Ground state of a quantum tree with five Dirichlet ends

The wires are AB, AC, BD, CF, DE, DG, EH, FI, AO, BO, CO, EO, FO of length 1. On each, the Hamiltonian is −d²/dx². At an end marked O, ψ = 0. At the vertices A to I, ψ is continuous and its outgoing slopes add up to zero. Bound the lowest level λ₁.

Bounds are rounded outwards (lower ones down, upper ones up), and the tabulated energies are rounded up. Gaps come from the printed bounds.

The total length is 13, and cutting DG, EH or FI would isolate a part from O, so rearrangement onto an interval with one free end gives λ₁ ≥ π²/676 ≥ 0.0146.

The torsion function w solves −w″ = 1. Its vertex values, named after the vertices, obey Σ(own − neighbour's)/ℓ = Σℓ/2, summed over a vertex's wires, of lengths ℓ:

6A − 2B − 2C = 3
−2A + 6B − 2D = 3
−2A + 6C − 2F = 3
−2B + 6D − 2E − 2G = 3
−2D + 6E − 2H = 3
−2C + 6F − 2I = 3
−2D + 2G = 1
−2E + 2H = 1
−2F + 2I = 1

So (A, B, C, D, E, F, G, H, I) = (70, 87, 66, 134, 105, 71, 153, 124, 90)/38.

wire | ℓ | w, with x from the first end | maximum | ∫w | ∫w²
AB | 1 | 35/19 + 18x/19 − x²/2 | 2.291 at x = 18/19 | 2.149 | 4.637
AC | 1 | 35/19 + 15x/38 − x²/2 | 1.920 at x = 15/38 | 1.873 | 3.510
BD | 1 | 87/38 + 33x/19 − x²/2 | 67/19 at D | 2.991 | 9.076
CF | 1 | 33/19 + 12x/19 − x²/2 | 1.936 at x = 12/19 | 1.886 | 3.560
DE | 1 | 67/19 − 5x/19 − x²/2 | 67/19 at D | 3.228 | 10.470
DG | 1 | 67/19 + x − x²/2 | 153/38 at G | 3.860 | 14.919
EH | 1 | 105/38 + x − x²/2 | 62/19 at H | 3.096 | 9.610
FI | 1 | 71/38 + x − x²/2 | 45/19 at I | 2.202 | 4.870
AO | 1 | 35/19 − 51x/38 − x²/2 | 35/19 at A | 1.004 | 1.293
BO | 1 | 87/38 − 34x/19 − x²/2 | 87/38 at B | 1.228 | 1.946
CO | 1 | 33/19 − 47x/38 − x²/2 | 33/19 at C | 0.952 | 1.159
EO | 1 | 105/38 − 43x/19 − x²/2 | 105/38 at E | 1.465 | 2.784
FO | 1 | 71/38 − 26x/19 − x²/2 | 71/38 at F | 1.018 | 1.328

For a positive function, the least value of −w″/w is a lower bound (Barta), so λ₁ ≥ 1/max w ≥ 0.2483. As a trial state, w gives λ₁ ≤ ∫w/∫w² ≈ 26.95/69.16, at most 0.3897.

Grounding one more vertex (ψ = 0 there) gives a lowest level of at most λ₂. The new torsion function peaks at 7/2 for A, 5/2 for B, 23/6 for C, 77/34 for D, 51/22 for E, 3.947 for F, 37/16 for G, 3.179 for H and 3.988 for I. With D grounded it has A = 45/34, B = 16/17, C = 26/17, E = 1, F = 30/17, G = 1/2, H = 3/2, I = 77/34 and peaks at I, so Barta gives λ₂ ≥ 0.441.

The energy of w is 26.95/69.16 ≈ 0.3897, and its variance is 13/69.16 − 0.3897² ≈ 0.0361. Temple's bound is 0.3897 − 0.0361/(0.441 − 0.3897), which leaves nothing. Each further step solves −v″ = w and replaces w by v. The table gives its energy and variance, and Temple's bound both with λ₂ ≥ 0.441 and with λ₂ ≥ 0.64, which an exact count of levels proves.

step | upper | variance | lower, with 0.441 | with 0.64 | smaller gap/upper | time so far
1 | 0.3897 | 0.0361 | no bound | 0.2454 | 37% | <1 ms
2 | 0.36076 | 0.003405 | 0.3183 | 0.3485 | 3.4% | 2 ms
3 | 0.35297 | 0.00097 | 0.3419 | 0.3495 | 0.98% | 4 ms
4 | 0.35064 | 0.000288 | 0.34745 | 0.34964 | 0.29% | 6 ms

With the bound on λ₂ at 1.83 times the last energy, this converges slowly. On a wire of length ℓ, a solution of energy k² is fixed by its end values, which allows an exact count. The number of levels below k² is Σ⌊kℓ/π⌋ plus the number of negative Gaussian pivots of the vertex matrix with diagonal Σ cot kℓ and off-diagonals −1/sin kℓ.

Here every kℓ is below π, so only the pivots count.

k | pivots, A to I | count
0.5913 | 4.47, 3.75, 3.61, 3.58, 3.57, 3.57, 0.359, 0.014, 0.0038 | 0
0.5914 | 4.47, 3.75, 3.61, 3.58, 3.57, 3.57, 0.359, 0.013, −0.037 | 1

The count alone gives 0.34963 ≤ λ₁ ≤ 0.34976. The iteration's best lower bound is sharper, so in all 0.34964 ≤ λ₁ ≤ 0.34976.